Contact wells on a network of wires

(a) A network has the vertices A, B, C, wires of lengths AB = 2 and AC = 1, and one infinite lead at B and two infinite leads at C. A continuous ψ on it has the energy ∫ψ′² − Σgᵢψ(i)², with g = (−1, −1/2, 3/2) at the vertices. Enclose the lowest energy E₀.
(b) As in (a), with g = (−1, −1/2, 2).
(c) As in (a), with g = (−1, −1/2, 3).

Bounds are rounded outwards (lower ones down, upper ones up). Gaps and percentages come from the rounded numbers as printed.

(a) At fixed values v on the wells, the least ∫(ψ′² + κ²ψ²) is κv·Mv. A stretch of length L adds coth κL to M's diagonal at both ends and −1/sinh κL between them, and a half-line adds 1. So E₀ ≥ −κ² exactly when κM − diag g ≥ 0, and as no off-diagonal entry is positive it is enough that κ(Mv)ᵢ ≥ gᵢvᵢ for one positive v. Rational e^κ makes M rational.

κ = ln 2 gives (coth, 1/sinh) = (5/3, 4/3) for L = 1 and (17/15, 8/15) for L = 2. With v = (1, 1, 1),
  (14/15) ln 2 ≥ −1, as (Mv)₁ = 14/5 − 8/15 − 4/3 = 14/15
  (8/5) ln 2 ≥ −1/2, as (Mv)₂ = −8/15 + 32/15 = 8/5
  (7/3) ln 2 ≥ 3/2, as (Mv)₃ = −4/3 + 11/3 = 7/3
so E₀ ≥ −ln²2 > −0.4805.

κ = ln(8/5) gives (coth, 1/sinh) = (89/39, 80/39) for L = 1 and (4721/3471, 3200/3471) for L = 2. With v = (1, 1, 2),
  −(4798/3471) ln(8/5) ≥ −1, as (Mv)₁ = 4214/1157 − 3200/3471 − 160/39 = −4798/3471
  (128/89) ln(8/5) ≥ −1/2, as (Mv)₂ = −3200/3471 + 8192/3471 = 128/89
  (254/39) ln(8/5) ≥ 3, as (Mv)₃ = −80/39 + 334/39 = 254/39
so E₀ ≥ −ln²(8/5) > −0.2210.

κ = ln(3/2) gives (coth, 1/sinh) = (13/5, 12/5) for L = 1 and (97/65, 72/65) for L = 2. Then v = (3, 1, 7) has Mv = (−366/65, −54/65, 25), and κv·Mv = (−1098/65 − 54/65 + 175) ln(3/2) < −9 − 1/2 + 147/2 = Σgv². So E₀ ≤ −ln²(3/2) < −0.1644.

So −0.2210 ≤ E₀ ≤ −0.1644, a gap of 34% of |E₀|. Numerically (uncertified) E₀ ≈ −0.16757. On the same scale the lower bounds −0.4805 and −0.2210 miss it by 187% and 32%, and the upper by 1.9%.

(b) κ = ln(5/2) gives (coth, 1/sinh) = (29/21, 20/21) for L = 1 and (641/609, 200/609) for L = 2. With v = (1, 1, 1),
  (234/203) ln(5/2) ≥ −1, as (Mv)₁ = 494/203 − 200/609 − 20/21 = 234/203
  (50/29) ln(5/2) ≥ −1/2, as (Mv)₂ = −200/609 + 1250/609 = 50/29
  (17/7) ln(5/2) ≥ 2, as (Mv)₃ = −20/21 + 71/21 = 17/7
so E₀ ≥ −ln²(5/2) > −0.840.

κ = ln 2 gives (coth, 1/sinh) = (5/3, 4/3) for L = 1 and (17/15, 8/15) for L = 2. With v = (1, 1, 2),
  −(2/5) ln 2 ≥ −1, as (Mv)₁ = 14/5 − 8/15 − 8/3 = −2/5
  (8/5) ln 2 ≥ −1/2, as (Mv)₂ = −8/15 + 32/15 = 8/5
  6 ln 2 ≥ 4, as (Mv)₃ = −4/3 + 22/3 = 6
so E₀ ≥ −ln²2 > −0.481.

κ = ln(9/5) gives (coth, 1/sinh) = (53/28, 45/28) for L = 1 and (3593/2968, 2025/2968) for L = 2. Then v = (1, 0, 3) has Mv = (−5099/2968, −2025/2968, 141/14), and κv·Mv = (−5099/2968 + 423/14) ln(9/5) < −1 + 18 = Σgv². So E₀ ≤ −ln²(9/5) < −0.345.

So −0.481 ≤ E₀ ≤ −0.345, a gap of 38% of |E₀|. Numerically (uncertified) E₀ ≈ −0.3626. On the same scale the lower bounds −0.840 and −0.481 miss it by 132% and 33%, and the upper by 4.9%.

(c) κ = ln(7/2) gives (coth, 1/sinh) = (53/45, 28/45) for L = 1 and (2417/2385, 392/2385) for L = 2. With v = (1, 1, 1),
  (670/477) ln(7/2) ≥ −1, as (Mv)₁ = 1742/795 − 392/2385 − 28/45 = 670/477
  (98/53) ln(7/2) ≥ −1/2, as (Mv)₂ = −392/2385 + 4802/2385 = 98/53
  (23/9) ln(7/2) ≥ 3, as (Mv)₃ = −28/45 + 143/45 = 23/9
so E₀ ≥ −ln²(7/2) > −1.570.

κ = ln(8/3) gives (coth, 1/sinh) = (73/55, 48/55) for L = 1 and (4177/4015, 1152/4015) for L = 2. With v = (3, 1, 10),
  −(7674/4015) ln(8/3) ≥ −3, as (Mv)₁ = 28518/4015 − 1152/4015 − 96/11 = −7674/4015
  (4736/4015) ln(8/3) ≥ −1/2, as (Mv)₂ = −3456/4015 + 8192/4015 = 4736/4015
  (1686/55) ln(8/3) ≥ 30, as (Mv)₃ = −144/55 + 366/11 = 1686/55
so E₀ ≥ −ln²(8/3) > −0.963.

κ = ln(5/2) gives (coth, 1/sinh) = (29/21, 20/21) for L = 1 and (641/609, 200/609) for L = 2. Then v = (1, 0, 3) has Mv = (−86/203, −200/609, 193/21), and κv·Mv = (−86/203 + 193/7) ln(5/2) < −1 + 27 = Σgv². So E₀ ≤ −ln²(5/2) < −0.839.

So −0.963 ≤ E₀ ≤ −0.839, a gap of 13% of |E₀|. Numerically (uncertified) E₀ ≈ −0.9338. On the same scale the lower bounds −1.570 and −0.963 miss it by 68% and 3.1%, and the upper by 10%.